Proving the ground-state spin of a seven-site cluster with 16 bonds as a hopping varies

The seven sites have one orbital each, and the 16 bonds are 1–2–…–7, 1–4, 1–5, 1–7, 2–4, 2–5, 2–7, 3–5, 3–7, 4–7 and 5–7. The Hamiltonian is H = −t Σ hᵢⱼ + U Σ nᵢ↑nᵢ↓, where hᵢⱼ = Σσ (c†ᵢσ cⱼσ + h.c.) hops along a bond. Here t = 1 and U = 12, so energies are in units of t.

Let H(λ) be this Hamiltonian with the hopping on 1–5 multiplied by λ. E(S) is the finite model's lowest energy with eight electrons and total spin S. Which spin is lowest at each point of 0.2 ≤ λ ≤ 2.4?

Lower bounds are rounded down, intervals where the spin is proved are rounded inwards, and those that contain a crossing outwards. Percentages come from the printed intervals.

Values on a grid prove nothing in between, but each E is a minimum of functions linear in λ, and so is concave. It therefore lies above the chord through any two lower bounds, between their points, and below the straight line ⟨H(λ)⟩ of any one trial state, whose slope is that state's hopping energy on the scaled bonds per unit λ. The lower bounds below come from verified Cholesky factorizations (the numbers of multiplets are 588 for S = 1 and 140 for S = 2; 1.8 s in all), and the lines from the lowest state at each point, rounded upwards.

λ | E(1) ≥ | line above E(1) | E(2) ≥ | line above E(2) | other spins ≥
0.2 | 7.0879 | 7.0637 + 0.1217λ | 7.1098 | 7.1571 − 0.236λ | 7.3620
0.27 | 7.0943 | 7.0779 + 0.0611λ | 7.0930 | 7.159 − 0.2441λ | 7.3445
0.4 | 7.0954 | 7.1123 − 0.0419λ | 7.0604 | 7.1633 − 0.2571λ | 7.3111
1 | 6.9684 | 7.3105 − 0.342λ | 6.8892 | 7.2029 − 0.3135λ | 7.1404
1.5 | 6.7575 | 7.5049 − 0.4982λ | 6.7196 | 7.269 − 0.3661λ | 6.9761
1.74 | 6.6290 | 7.626 − 0.5729λ | 6.6284 | 7.3157 − 0.3949λ | 6.8896
1.8 | 6.5941 | 7.6607 − 0.5925λ | 6.6044 | 7.3295 − 0.4027λ | 6.8672
2.4 | 6.1725 | 8.1529 − 0.8251λ | 6.3278 | 7.7178 − 0.5791λ | 6.5732

The lines above E(1) from λ = 1.8 and 2.4 meet at λ ≈ 2.1161, at a height of 6.4069. The nearest rival chord, under E(2), is at 6.4587 there and clears both ends too, so S = 1 on that whole interval. Between λ = 0.2 and 0.27, the chord under E(2) minus the line 7.0637 + 0.1217λ above E(1) goes from 0.02176 to −0.003559, which gives S = 1 from 0.2 up to 0.260. Between λ = 0.27 and 0.2, the chord under E(1) minus the line 7.159 − 0.2441λ above E(2) goes from 0.001207 to −0.02228, which gives S = 2 from 0.27 down to 0.2665. The points were chosen one at a time, each near the middle of a long stretch that was still open. Using every interval's chords and the lines from its two ends, they decide this much:

point added | proved | share of the range left open
0.2 and 2.4 | S = 1 on (0.2, 0.24) and (2.07, 2.4) | 83%
1 | S = 1 on (0.2, 0.25) and (2.04, 2.4); S = 2 on (0.46, 1.3) | 43%
1.5 | S = 1 on (0.2, 0.25) and (2.01, 2.4); S = 2 on (0.46, 1.63) | 27%
1.8 | S = 1 on (0.2, 0.25) and (1.76, 2.4); S = 2 on (0.46, 1.72) | 11%
0.4 | S = 1 on (0.2, 0.259) and (1.752, 2.4); S = 2 on (0.281, 1.725) | 2.2%
1.74 | S = 1 on (0.2, 0.259) and (1.745, 2.4); S = 2 on (0.281, 1.742) | 1.1%
0.27 | S = 1 on (0.2, 0.2653) and (1.7444, 2.4); S = 2 on (0.2665, 1.7422) | 0.15%

The triplet and the quintet cross somewhere in 0.2653 ≤ λ ≤ 0.2665. At λ = 0.27 their lines' slopes are 0.0611 and −0.2441, so raising λ favours the quintet. The quintet and the triplet cross somewhere in 1.7422 ≤ λ ≤ 1.7444. At λ = 1.74 their lines' slopes are −0.3949 and −0.5729, so raising λ favours the triplet.